Counting the levels of FBe¹²⁺ under −3.125 at R = 4

An electron in ℝ³ has H = −½Δ − 9/r_A − 4/r_B in atomic units, with A and B fixed 4 apart. How many states, not counting spin, lie below E = −3.125?

Intervals for energies are rounded outwards (lower ends down, upper ends up). The percentage comes from the printed numbers.

The united atom, of charge 13, has n < 26/5 there, or 1 + 4 + 9 + 16 + 25 = 55 states. The classical phase space holds 33.0. None of this is a proof.

With ξ = (r_A+r_B)/4, η = (r_B−r_A)/4 and axial angular momentum ±m, 2r_Ar_B(H + 3.125) splits into
X = −∂(ξ²−1)∂ + m²/(ξ²−1) + 25(ξ²−1) − 52ξ and Y = −∂(1−η²)∂ + m²/(1−η²) + 25(1−η²) − 20η.
Its positive prefactor keeps the number of negative directions, so each pair of eigenvalues with αᵢ + βⱼ < 0 is one level under −3.125, whose united-atom name has l = j+m and n = i+l+1. On Laguerre and Legendre series X and Y are diagonal plus squares. Dropping all squares gives αᵢ ≥ 10(2i+m+1) − m²/4 − 73.84 and βⱼ ≥ l(l+1) − 20. Keeping the squares among the first N and L coefficients raises these floors, and setting the other coefficients to zero gives ceilings. That brackets the number of levels at each m:
N | L | m=0 | m=1 | m=2 | m=3 | m≥4 | states | time
0 | 0 | 0–31 | 0–22 | 0–14 | 0–9 | 0–5 | 0–131 | 1 ms
2 | 3 | 6–27 | 4–18 | 2–10 | 1–4 | 0–1 | 20–93 | 10 ms
3 | 5 | 10–19 | 7–11 | 3–5 | 1 | 0 | 32–53 | 20 ms
4 | 7 | 13–15 | 7–8 | 3 | 1 | 0 | 35–39 | 30 ms
5 | 9 | 13 | 7 | 3 | 1 | 0 | 35 | 20 ms

Here are the eigenvalues, each certified to a unit in its last place, and the last β with which each α has a negative sum. All of them grow with m, so the first empty m ends the list.
m = 0: α = −47.5, −33.6, −14.7, 7.7, 33.1, …; β = −9.0, 11.0, 25.4, 27.1, 35.5, 44.4, 55.9, …. −47.5 pairs up to 44.4 (1sσ to 6hσ); −33.6 pairs up to 27.1 (2sσ to 5fσ); −14.7 pairs up to 11.0 (3sσ, 4pσ); 7.7 pairs up to −9.0 (4sσ).
m = 1: α = −42.1, −25.2, −4.4, 19.6, …; β = 2.0, 20.0, 30.5, 35.4, 44.7, …. −42.1 pairs up to 35.4 (2pπ to 5gπ); −25.2 pairs up to 20.0 (3pπ, 4dπ); −4.4 pairs up to 2.0 (4pπ).
m = 2: α = −36.1, −16.9, 5.7, …; β = 13.2, 28.9, 37.5, …. −36.1 pairs up to 28.9 (3dδ, 4fδ); −16.9 pairs up to 13.2 (4dδ).
m = 3: α = −29.8, −8.5, …; β = 24.6, 38.1, …. −29.8 pairs up to 24.6 (4fφ).
m = 4: α = −23.2, …; β = 36.4, …. No sum is negative.
That makes exactly 13 + 2×(7 + 3 + 1) = 35 states.

Compared with the united atom, 6hσ has sunk below −3.125 while 5sσ, 5pσ, 5pπ, 5dσ, 5dπ, 5dδ, 5fπ, 5fδ, 5fφ, 5gδ, 5gφ and 5gγ have risen above −3.125. The last level in is 4sσ, in [−3.203, −3.202], and the first out is 5gδ, in [−3.029, −3.028]. Phase space was 5.7% too low.

At R = 2, X's last terms become 6.25(ξ²−1) − 26ξ, and Y's 6.25(1−η²) − 10η.
m = 0: α = −29.1, −22.3, −12.9, −0.4, 14.6, …; β = −4.1, 6.1, 11.3, 16.1, 23.7, 33.5, …. −29.1 pairs up to 23.7 (1sσ to 5gσ); −22.3 pairs up to 16.1 (2sσ to 5fσ); −12.9 pairs up to 11.3 (3sσ to 5dσ); −0.4 pairs up to −4.1 (4sσ).
m = 1: α = −28.2, −18.9, −7.5, 6.4, …; β = 2.0, 10.5, 16.3, 23.8, 33.6, …. −28.2 pairs up to 23.8 (2pπ to 5gπ); −18.9 pairs up to 16.3 (3pπ to 5fπ); −7.5 pairs up to 2.0 (4pπ).
m = 2: α = −26.6, −15.4, −2.4, …; β = 8.5, 16.4, 24.1, 33.8, …. −26.6 pairs up to 24.1 (3dδ to 5gδ); −15.4 pairs up to 8.5 (4dδ).
m = 3: α = −24.61, −11.84, …; β = 15.88, 24.41, 34.15, …. −24.61 pairs up to 24.41 (4fφ, 5gφ).
m = 4: α = −22.3, …; β = 24.6, …. No sum is negative.
That makes exactly 13 + 2×(8 + 4 + 2) = 41 states. From R = 4, the list gains 5gφ, 5gδ, 5fπ and 5dσ but loses 6hσ.

At R = 8, X's last terms become 100(ξ²−1) − 104ξ, and Y's 100(1−η²) − 40η.
m = 0: α = −88.7, −55.2, −17.0, 25.1, …; β = −19.0, 21.0, 56.7, 56.7, 86.5, 87.0, 105.5, …. −88.7 pairs up to 87.0 (1sσ to 6hσ); −55.2 pairs up to 21.0 (2sσ, 3pσ); −17.0 pairs up to −19.0 (3sσ).
m = 1: α = −73.151, −37.107, 3.134, …; β = 2.000, 40.000, 73.135, 73.182, …. −73.151 pairs up to 73.135 (2pπ to 4fπ); −37.107 pairs up to 2.000 (3pπ).
m = 2: α = −57.3, −19.0, …; β = 23.1, 58.9, …. −57.3 pairs up to 23.1 (3dδ).
m = 3: α = −41.3, …; β = 44.2, …. No sum is negative.
That makes exactly 9 + 2×(4 + 1) = 19 states. From R = 4, the list loses 4fφ, 4fδ, 4dδ, 4dπ, 4dσ, 4pπ, 4pσ, 4sσ, 5gπ and 5fσ.